Electron capture from hydrogen (n = 3) into F⁸⁺ (n = 17)

An electron in ℝ³ has H = −½Δ − 9/r_A − 1/r_B in atomic units, with A and B fixed R apart. In ξ = (r_A+r_B)/R and η = (r_B−r_A)/R, the level 17uπ of FH⁹⁺ has axial angular momentum m = 1, one node in ξ and 14 nodes in η, and 18vπ has one more in η (the names are those of the united atom). How close do their energies E come for 70 ≤ R ≤ 90?

Bounds are rounded outwards (lower ones down, upper ones up). Percentages and the tables' bounds on the gap come from the printed numbers.

A's n = 17 parabolic state with n₁ = 1, n₂ = 14 has E ≈ −0.1401 − 1/R − 221/(6R²) − 1295/R³, and B's n = 3 state with n₂ = 0 has E ≈ −1/18 − 9/R + 81/(2R²) + 81/R³. To order 1/R these uncertified curves meet at 8/(220/2601) = 94.6, and with all their terms at 80.8. Their combinations have 14 + 0 = 14 or 15 nodes in η.

With E = −2p²/R², 2r_Ar_B(H−E) is the sum of X = −∂(ξ²−1)∂ + 1/(ξ²−1) + p²(ξ²−1) − 10Rξ on ξ > 1 and Y = −∂(1−η²)∂ + 1/(1−η²) + p²(1−η²) − 8Rη on |η| < 1. Both levels use X's second eigenvalue α, with Y's 15th or 16th β. Those never coincide, so 17uπ and 18vπ can't cross. As α + β grows with p and vanishes at a level, the level is above a trial energy exactly when α + β > 0 there. On Laguerre and Legendre series, X and Y are diagonal plus a sum of squares. Dropping the squares beyond a cut gives exact floors under α and β, and zeroing the coefficients beyond it gives ceilings.
At R = 79.85 and p = 22.8, 17uπ has α ≤ −690.2 and β ≤ 689.4, so α + β ≤ −0.8, and 18vπ has α ≥ −690.3 and β ≥ 690.6, so α + β ≥ 0.3. In Y, 519.8(1−η²) − 638.8η crests at η = −0.61 with the value 716.1, 26.8 above 17uπ's β ≈ 689.3, so the electron has to tunnel from B to A.

At 79.85, cuts at N Laguerre and L Legendre terms give:
N | L | 17uπ | 18vπ | apart by at least | time
3 | 30 | [−0.287, −0.160] | [−0.257, −0.151] | overlap | 50 ms
4 | 33 | [−0.203, −0.162] | [−0.184, −0.158] | overlap | 50 ms
5 | 36 | [−0.1661, −0.1631] | [−0.1638, −0.1620] | overlap | 40 ms
5 | 39 | [−0.16400, −0.16337] | [−0.16348, −0.16281] | overlap | 70 ms
6 | 42 | [−0.163439, −0.163424] | [−0.162876, −0.162859] | 0.000548 | 60 ms
7 | 46 | [−0.163427, −0.163426] | [−0.162862, −0.162861] | 0.000564 | 60 ms

From 70 to 90 the two trade places. The last column has each one's probability (uncertified) of being on B's side of the crest in Y's potential.
R | 17uπ | 18vπ | gap ≤ | on B
70 | [−0.1780, −0.1779] | [−0.1701, −0.1700] | 0.0080 | 0.94, 0.10
78.5 | [−0.1651, −0.1650] | [−0.1639, −0.1638] | 0.0013 | 0.88, 0.11
79.5 | [−0.16379, −0.16378] | [−0.16316, −0.16315] | 0.00064 | 0.64, 0.36
79.85 | [−0.1634262, −0.1634261] | [−0.1628611, −0.1628610] | 0.000566 | 0.42, 0.57
80.3 | [−0.16306, −0.16305] | [−0.16240, −0.16239] | 0.00067 | 0.18, 0.81
81 | [−0.1627, −0.1626] | [−0.1616, −0.1615] | 0.0012 | 0.05, 0.95
90 | [−0.1588, −0.1587] | [−0.1513, −0.1512] | 0.0076 | <0.01, >0.99

A table says nothing between its rows, but the product RE falls as R grows, by the virial theorem. So on a stretch [x, y] the gap is at least (y × 18vπ's floor at y − x × 17uπ's ceiling at x)/y. For instance,
on [86, 90], (86×0.1602 − 90×0.1513)/90 ≥ 0.00178;
on [83.7, 86], (83.7×0.1612 − 86×0.1557)/86 ≥ 0.00118;
on [82.3, 83.7], (82.3×0.1619 − 83.7×0.1583)/83.7 ≥ 0.000891;
on [80.03, 80.23], (80.03×0.16326 − 80.23×0.16248)/80.23 ≥ 0.000373;
on [79.85, 80.03], (79.85×0.16342 − 80.03×0.16269)/80.03 ≥ 0.000362;
on [79.66, 79.85], (79.66×0.16361 − 79.85×0.16287)/79.85 ≥ 0.000350;
on [79.44, 79.66], (79.44×0.16385 − 79.66×0.16303)/79.66 ≥ 0.000367;
on [74.2, 76.6], (74.2×0.1711 − 76.6×0.1651)/76.6 ≥ 0.000639;
on [70, 74.2], (70×0.1779 − 74.2×0.1668)/74.2 ≥ 0.00103.
17 stretches prove a gap of at least 0.000300, 36 stretches (2.4 s) prove 0.000520, and 69 stretches (5.1 s) prove 0.000555. So the least gap is in [0.000555, 0.000566], which fixes it to 2.0%; its top end is 1.0% of hydrogen's n = 3 binding energy.

The slopes of the two series differ by 8/R² − 155/R³ − 4128/R⁴ = 0.000848 at R = 79.9. With that, Landau–Zener theory (no bound) gives even odds of capture in one passage at the radial speed π(0.000566)²/(2 ln 2 × 0.000848) = 0.00086.